Be³⁺ in a spherical cavity with a harmonic potential: local-energy bounds

In atomic units, H = −½∇² − 4/r + 0.03125r² acts in the 3D continuum region r < 2, with ψ = 0 at r = 2. Bound E, the lowest level with ℓ = 3, from both sides. Levels are counted within that sector.

Bounds, including intermediate ones, are rounded outwards (lower ones down, upper ones up). Gaps and shortfalls come from the printed numbers.

The term 0.03125r² is at least 0. Removing the wall at r = 2 lowers every level, to the Coulomb level n = 3 + 1 = 4, so E ≥ −4²/(2·4²) = −0.5000. A share 0.29 of the kinetic energy holds −4/r above its level n = 4, −0.5/0.29. The other 0.71 sees the empty cavity, whose lowest level exceeds 6.103, so E ≥ 0.71·6.103 − 0.5/0.29 ≥ 2.608. The tangent 4/r ≤ (75/32)/r² + 128/75 turns the empty cavity's Bessel order 7/2 into 11/4. That function's first positive zero exceeds 6.073, so E ≥ 6.073²/8 − 128/75 ≥ 2.903.

Put r = 2x and write the radial function as r³ f(x). On 0 < x < 1,
  Hf = [−x f″ − 8f′ − (16 − x³)f]/(8x).
The boundary condition is f(1) = 0. If f > 0 inside, E lies between the extremes of the local energy e = Hf/f (Barta). For e to stay finite, f needs f′(0) = −2f(0) (the cusp) and f″(1) = −8f′(1).

Degree 3 allows:
  f = (1 − x)(6 − 6x + x²) = 6 − 12x + 7x² − x³,
  f′ = −12 + 14x − 3x²,
  f″ = 14 − 6x,
  8x·Hf = 66x − 82x² + 22x³ − 12x⁴ + 7x⁵ − x⁶,
  e = (66 − 16x + 6x² − 6x³ + x⁴)/(48 − 48x + 8x²).
Expand both polynomials in x^j(1 − x)^(4 − j):
j | numerator | denominator | ratio
0 | 66 | 48 | 1.38
1 | 248 | 144 | 1.72
2 | 354 | 152 | 2.33
3 | 222 | 64 | 3.47
4 | 51 | 8 | 6.38
The denominators are positive, so f has no other zero and e is a weighted mean of the ratios. Rows 0 and 4, rounded outwards, prove 1.37 ≤ E ≤ 6.38.

Degree 7 does better:
  f = (1 − x)(69 − 69x − 40x² + 57x³ + 7x⁴ − 24x⁵ + 7x⁶) = 69 − 138x + 29x² + 97x³ − 50x⁴ − 31x⁵ + 31x⁶ − 7x⁷,
  f′ = −138 + 58x + 291x² − 200x³ − 155x⁴ + 186x⁵ − 49x⁶,
  f″ = 58 + 582x − 600x² − 620x³ + 930x⁴ − 294x⁵,
  8x·Hf = 1686x − 3374x² + 717x³ + 2522x⁴ − 1893x⁵ + 287x⁶ + 62x⁷ − 31x⁸ + 31x⁹ − 7x¹⁰,
  e = (1686 − 1688x − 971x² + 1551x³ − 342x⁴ − 55x⁵ + 7x⁶ − 24x⁷ + 7x⁸)/(552 − 552x − 320x² + 456x³ + 56x⁴ − 192x⁵ + 56x⁶).
Expand both polynomials in x^j(1 − x)^(8 − j):
j | numerator | denominator | ratio
0 | 1686 | 552 | 3.0543
1 | 11800 | 3864 | 3.0538
2 | 34421 | 11272 | 3.0537
3 | 54693 | 17856 | 3.0630
4 | 51788 | 16856 | 3.0724
5 | 30003 | 9784 | 3.0665
6 | 10495 | 3440 | 3.0509
7 | 2058 | 672 | 3.0625
8 | 171 | 56 | 3.0536
Rows 6 and 4, rounded outwards, prove 3.0508 ≤ E ≤ 3.0724. Subdivision sharpens that to 3.0535 ≤ E ≤ 3.0640, with e least at x = 1.

The next level in the sector is Δ ≈ 6.77 higher. Polynomials fitted to flatten e about a numerical solution's energy, checked exactly, give:
degree | lower | upper | gap/Δ | seconds
5 | 3.020 | 3.110 | 0.013 | 0.009
7 | 3.0606 | 3.0633 | 4.0e-4 | 0.02
9 | 3.061930 | 3.062006 | 1.1e-5 | 0.02
11 | 3.0619670 | 3.0619683 | 1.9e-7 | 0.02

At E ≈ 3.062 the eigenfunction's series begins 1 − 2x + 0.417x² + 1.41x³ − 0.722x⁴ − 0.417x⁵, and f/69 begins 1 − 2x + 0.420x² + 1.41x³ − 0.725x⁴ − 0.449x⁵. The printed f of degree 7 has ⟨r⟩ ≈ 1.320, against 1.320 for the eigenfunction (both uncertified). Its bounds are 0.0016 Δ apart, while its mean energy is only 4.3e-8 Δ above E (from unrounded values). The comparison bounds fall short of the best upper bound by 0.53 Δ (free atom), 0.067 Δ (shared kinetic energy) and 0.023 Δ (inverse-square tangent).

The sector's lowest level of H + gr² is concave in g, with slope ⟨r²⟩. Local-energy bounds put it above 3.080107 at g = 0.01, above 3.043814 at g = −0.01 and below 3.061968 at g = 0. The two chords give 1.8139 ≤ ⟨r²⟩ ≤ 1.8154.